Onsager's bound for 8 line charges in a quartic trap

8 classical line charges (or point vortices) move in a plane, each of charge q = 1. A pair at distance r has the energy −qq′ ln r, and the trap gives each particle ρ⁴/4 + ρ²/2, where ρ is its distance from the centre. Enclose the lowest energy E₀.

Bounds are rounded outwards (lower ones down, upper ones up). Gaps come from the printed bounds.

Onsager's idea is to smear each charge over a disc of radius a. By Newton's theorem that can only lower the repulsions, and it adds the self-energy q²(1/8 − ½ ln a). The result is a charged fluid, whose energy is convex in its density, so it can't lie below the fluid's equilibrium.

Averaging over the disc takes ρ² to ρ² + (1/2)a² and ρ⁴ to ρ⁴ + 2a²ρ² + (1/3)a⁴. With a = 0.52 (the best in a scan by steps of 0.01), a disc in the well W = ρ⁴/4 + 0.7296ρ²/2 thus has the true trap energy plus 0.055414. In equilibrium Gauss's law puts the charge y = ρW′ = ρ⁴ + 0.7296ρ² within ρ, so the fluid runs from ρ = 0 to R = 1.57704, where y = 8. Its energy ∫ (−y ln ρ + W) dy is the rise of 0.1875ρ⁸ + 0.4256ρ⁶ + 0.199619ρ⁴ between them, less 32 ln R, which is 0.378 with the unrounded edges and coefficients. Correcting 8 trap energies, and removing 8 self-energies of 0.45196, gives E₀ ≥ −3.681. These other radii do worse:
a | coefficient of ρ²/2 | outer edge | self-energy | lower bound
0.22 | 0.9516 | 1.547 | 0.8821 | −5.43
0.32 | 0.8976 | 1.554 | 0.6947 | −4.35
0.42 | 0.8236 | 1.564 | 0.5588 | −3.83
0.62 | 0.6156 | 1.593 | 0.364 | −3.83
0.72 | 0.4816 | 1.612 | 0.2893 | −4.22
0.92 | 0.1536 | 1.659 | 0.1667 | −5.58
In every row, the inner edge is 0.

The best of 300 numerical descents gives −3.681 ≤ E₀ ≤ −3.515. Its particles lie at these ρ:
fluid | crystal | 2a | median distance to the nearest particle
0.00–1.58 | 8 at 1.20 | 1.04 | 0.92

Overlapping discs account for 3.1% of the gap (uncertified, from unrounded values): 8 pairs within 1.04, the closest at 0.92. The rest is the smeared crystal's energy above the fluid's. Relative to Σq² = 8, the gap is 2.1%.